Slowest relaxation of a stirred mixture of 3 species

N particles react by
2A ⇌ A + C, k = 3 forward, 1 back
2A ⇌ 2B, k = 27 forward, 3 back
A + B ⇌ B + C, k = 9 forward, 3 back
A + C ⇌ 2B, k = 3 forward, 1 back
at rates k·nn′/N, or k·n(n − 1)/N for like reactants. Bound the master equation's least nonzero decay rate Δ, over all compositions, as N → ∞.

All bounds are rounded outwards (lower ones down, upper ones up). The percentage width comes from the printed bounds.

Write dp/dt = −Hp/N. Detailed balance holds at A:B:C = 1:3:3, so H is similar to a sum of positive terms hᵢⱼ, one for each pair of particles. Two particles: H = [[60,−1,−6], [−6,4,−2], [−54,−3,8]] on AA,AC,BB; H = [[9,−3], [−9,3]] on AB,BC; and H = 0 on any other pair. So a pair term has norm at most 65.665.

Upper bounds. The fractions obey a′ = −57a² − 9ab − 2ac + 7b² + 3bc, b′ = 54a² + 6ac − 8b², c′ = 3a² + 9ab − 4ac + b² − 3bc. Near an equilibrium, linear observables are eigenfunctions up to an error of order 1/√N, so each nonzero eigenvalue x of the linearized dynamics is at least Δ. Among the species present, its matrix is minus the Jacobian. For absent species it is instead minus the rate matrix of one such particle in that background, which counts as lost when a reaction leaves two of them. For example, by composition A:B:C,
0:0:1 has [[4,0,0], [0,3,0], [0,0,0]], x(x − 3)(x − 4) = 0, so Δ ≤ 3.
1:3:3 has [[147,−42,−7], [−126,48,−6], [−21,−6,13]]/7, x(7x² − 208x + 588) = 0, so Δ ≤ (104 − 10√67)/7 ≤ 3.164.

Lower bounds. H² sums products of pair terms that coincide (≥ 0), share one particle (T) or are disjoint (R ≥ 0). If T + tR ≥ κH for n particles and some fixed t, averaging over the n-subsets of N particles gives T + tR(n − 3)/(N − 3) ≥ κH(N − 2)/(n − 2). For large N the left side is at most H², so Δ ≥ κ/(n − 2). For n = 3, κ is the least generalized eigenvalue away from the zero mode. On the classes of connected states on which H acts:
AAA,AAC,ABB,ACC,BBC: H = [[180,−2,−6,0,0], [−18,68,−2,−2,−6], [−162,−6,26,0,−6], [0,−6,0,8,−2], [0,−54,−18,−6,14]], T = [[21618,−368,−826,4,48], [−3312,1022,16,−24,−70], [−22302,48,1158,48,−132], [108,−72,48,32,−20], [3888,−630,−396,−60,174]], 115κ⁴ − 17621κ³ + 480880κ² − 4044900κ + 7641972 = 0, κ = 2.638
AAB,ABC,BBB,BCC: H = [[78,−4,−18,0], [−24,16,−6,−6], [−54,−3,24,0], [0,−9,0,6]], T = [[3006,−240,−594,24], [−1440,252,156,−60], [−1782,78,384,18], [216,−90,54,18]], 25κ³ − 1129κ² + 4248κ + 36144 = 0, κ = −3.965
That proves nothing.
For n = 4, t = 1, κ is the least generalized eigenvalue away from the zero mode. On the classes of connected states on which H acts:
the 8 states connected to AAAA: κ = 2.678
AAAB,AABC,ABBB,ABCC,BBBC,BCCC: H = [[207,−5,−18,0,0,0], [−45,89,−6,−8,−18,0], [−162,−6,51,0,−9,0], [0,−24,0,23,−6,−9], [0,−54,−27,−6,33,0], [0,0,0,−9,0,9]], T + R = [[33876,−1244,−3396,40,252,0], [−11196,5108,420,−624,−876,72], [−30564,420,4290,102,−540,0], [1080,−1872,306,602,60,−180], [6804,−2628,−1620,60,1050,54], [0,216,0,−180,54,54]], κ = −2.955
That proves nothing.

Lower bounds on Δ as n grows. Knabe's version uses only the n-particle gap ε and the pair term's norm, and the other columns are κ/(n − 2):
n | largest matrix | gap ε of H ≥ | Knabe (ε − 65.665)/(n − 2) | t = 0 | t = 1 | t = 100 | seconds
3 | 5 | 7.959 | none | fails (≈ −4.0) | fails (≈ −4.0) | fails (≈ −4.0) | 0.01
4 | 8 | 8.247 | none | fails (≈ −1.8) | fails (≈ −1.5) | 0.196 | 0.02
5 | 11 | 9.21 | none | fails (≈ −1.0) | fails (≈ −0.57) | 1.14 | 0.02
7 | 19 | 12.22 | none | fails (≈ −0.32) | 0.304 | 2.11 | 0.02
10 | 35 | 18.65 | none | 0.128 | 1.00 | 2.75 | 0.03
15 | 71 | 33.02 | none | 0.398 | 1.70 | 2.976 | 0.06
25 | 181 | 64.66 | none | 0.533 | 2.31 | 2.9912 | 0.3

So 2.9912 ≤ Δ ≤ 3, a width of 0.29% of the upper bound. A worst state (uncertified) at n = 25, t = 100 has mean composition ≈0:4:96%, against 0:0:100% for the best equilibrium above.